Exactly solvable pieces for the SU(3) Heisenberg model on a 4/9-depleted body-centred cubic lattice, J = (1, 1/4, 1/2, 1)

SU(3) spins, each with three colours, sit on an infinite body-centred cubic lattice with 4/9 of its sites removed. Its 3D cell has five sites (A1, A2, B1, B2, C), and B1(−1,0,0) is B1 shifted by (−1,0,0) cells. Each cell's ten bonds form four symmetry classes:
class 1, J₁ = 1: A1–B1, A1–B1(−1,0,0), A2–B2, A2–B2(1,0,0) (making chains)
class 2, J₂ = 1/4: A1–A2(0,−1,0), A1–A2(−1,−1,0) (making chains)
class 3, J₃ = 1/2: A1–C(0,−1,1), A2–C (making three-site paths)
class 4, J₄ = 1: A1–B2, A2–B1 (making dimers)
H = Σ J Pᵢⱼ counts each bond once, and Pᵢⱼ swaps two sites' colours. Bound the ground-state energy per site, e.

Decimal bounds are rounded outwards (lower ones down, upper ones up). Gaps and percentages come from the printed numbers.

Let pₖ be the mean of ⟨P⟩ over class k. The classes have 4/5, 2/5, 2/5 and 2/5 bonds per site, so e = (4/5)p₁ + (1/10)p₂ + (1/5)p₃ + (2/5)p₄. An operator inequality on a small piece, averaged over its symmetry copies, constrains p₁, p₂, p₃ and p₄ in any state. Minimizing e under such constraints gives a lower bound. A piece's sites are numbered as listed. The sum C of all swaps within a set equals Σ (column − row) over the boxes of its Young diagram, which has at most three rows, and subsets' diagrams combine by the Littlewood–Richardson rule. Diagrams are given by row lengths, in the order of the C terms.

Single bonds allow −1 ≤ p₁, p₂, p₃, p₄ ≤ 1, so e ≥ −3/2, with the optimum p = (−1, −1, −1, −1).

Stars.
(a) On the three-arm star {A1, B1, B2, B1(−1,0,0)}, P₁₂+P₁₃+P₁₄ = C(1…4) − C(2…4) has minimum −2, at [2,1,1] [2,1] (C = −2, 0), and next −1, at [3,1] [3] (C = 2, 3). Its bonds 1–2, 1–4 (class 1) and 1–3 (class 4) give 2p₁ + p₄ ≥ −2, which the last optimum's −3 violates.
(b) On the four-arm star {A1, B1, B2, B1(−1,0,0), C(0,−1,1)}, P₁₂+P₁₃+P₁₄+P₁₅ = C(1…5) − C(2…5) has minimum −2, at [2,2,1] [2,2] (C = −2, 0) and [3,1,1] [3,1] (C = 0, 2), and next −1, at [4,1] [4] (C = 5, 6). Its bonds 1–2, 1–4 (class 1), 1–5 (class 3) and 1–3 (class 4) give 2p₁ + p₃ + p₄ ≥ −2, which the last optimum's −4 violates.
(c) The four-arm star {A1, B1, B2, A2(0,−1,0), B1(−1,0,0)} has the levels of (b). Its bonds 1–2, 1–5 (class 1), 1–4 (class 2) and 1–3 (class 4) give 2p₁ + p₂ + p₄ ≥ −2, which the last optimum's −4 violates.
By (a), (b) and (c), e = (1/10)(2p₁ + p₄) + (1/5)(2p₁ + p₃ + p₄) + (1/10)(2p₁ + p₂ + p₄) ≥ −1/5 − 2/5 − 1/5 = −4/5, now at p = (−1, 0, 0, 0).

Complete multipartite pieces.
(d) On the square {A1, A2, B1, B2} (opposite corners first), P₁₃+P₁₄+P₂₃+P₂₄ = C(1…4) − C(3,4) − C(1,2) has minimum −2, at [2,1,1] [2] [1,1] (C = −2, 1, −1) and [2,2] [2] [2] (C = 0, 1, 1), up to swapping like groups of sites, and next 0, for example at [2,1,1] [1,1] [1,1] (C = −2, −1, −1). Its bonds 1–3, 2–4 (class 1) and 1–4, 2–3 (class 4) give 2p₁ + 2p₄ ≥ −2, which the last optimum's −2 just meets.
They gain nothing, as p = (−1, 0, 0, 0) still satisfies both inequalities kept for these pieces. The other is 2p₁ + 2p₂ ≥ −2, from equal weights on the square {A1, A1(1,0,0), B1, A2(0,−1,0)} (opposite corners first).

Trial states give upper bounds.
A group of n sites, antisymmetrized in n colours, has P = −1 inside. Between groups of n and m sites with s colours in common, ⟨P⟩ = s/(nm).
Colour {A1, B1(−1,0,0), C(0,−1,1)} with 1,2,3, {A2, B1, C} with 1,2,3, {B2, A2(−1,0,0), C(−1,0,0)} with 1,2,3, {A1(0,0,1), B2(0,0,1), B1(−1,0,1)} with 1,2,3 and {A1(0,0,2), A2(0,0,2), B2(0,0,2)} with 1,2,3, and repeat by (1,1,−1), (1,0,1) and (1,−1,0). Then p₁ = (4 × (−1) + 8 × 1/3)/12 = −1/9, p₂ = 1/3, p₃ = (3 × (−1) + 3 × 1/3)/6 = −1/3 and p₄ = (3 × (−1) + 3 × 1/3)/6 = −1/3, so e ≤ −23/90 < −0.2555.
Random colours have e = 1/2, and the trial state gains 34/45 on that.

Each row keeps the pieces above it, except in the last column. Gaps run from the exact fractions above to the −23/90 of the trial state, relative to that gain.
pieces added | inequalities kept for these pieces (the strongest for each left side) | e ≥ | gap | e ≥ from these and single bonds
single bonds | 8 | −1.5000 | 165% | −1.5000
stars | 29 | −0.8000 | 72% | −0.8000
complete multipartite pieces | 2 | −0.8000 | 72% | −1.0000
The last column also rests on:
  for complete multipartite pieces, e = (3/10)p₁ + (1/5)p₃ + (1/5)(2p₁ + 2p₄) + (1/20)(2p₁ + 2p₂) ≥ −3/10 − 1/5 − 2/5 − 1/10 = −1
Of the inequalities kept in all rows together, 26 aren't printed above, as no bound in the table needs them.

So −0.8000 ≤ e ≤ −0.2555. The trial state leaves slack 13/9 in (a), 10/9 in (b) and 16/9 in (c). Multiplied by 1/10, 1/5 and 1/10, that is 26.5%, 40.8% and 32.7% of the gap of 49/90. With e ≤ −23/90, single bonds and the lettered inequalities force p₁ ≤ 0.556.

Varying J₄ alone also uses:
  2p₁ + p₃ ≥ −2, from equal weights on the three-arm star {A1, B1, B1(−1,0,0), C(0,−1,1)}
  2p₁ + p₂ ≥ −2, from equal weights on the three-arm star {A1, B1, A2(0,−1,0), B1(−1,0,0)}
  2p₁ + 2p₂ + p₃ + p₄ ≥ −2, from equal weights on the six-arm star {A1, B1, B2, A2(0,−1,0), B1(−1,0,0), A2(−1,−1,0), C(0,−1,1)}
The bound is then a broken line:
J₄ | optimal p | e ≥
0 to 3/2 | (−1, 0, 0, 0) | −4/5
3/2 to 2 | (0, 0, −1, −1) | −1/5 − (2/5)J₄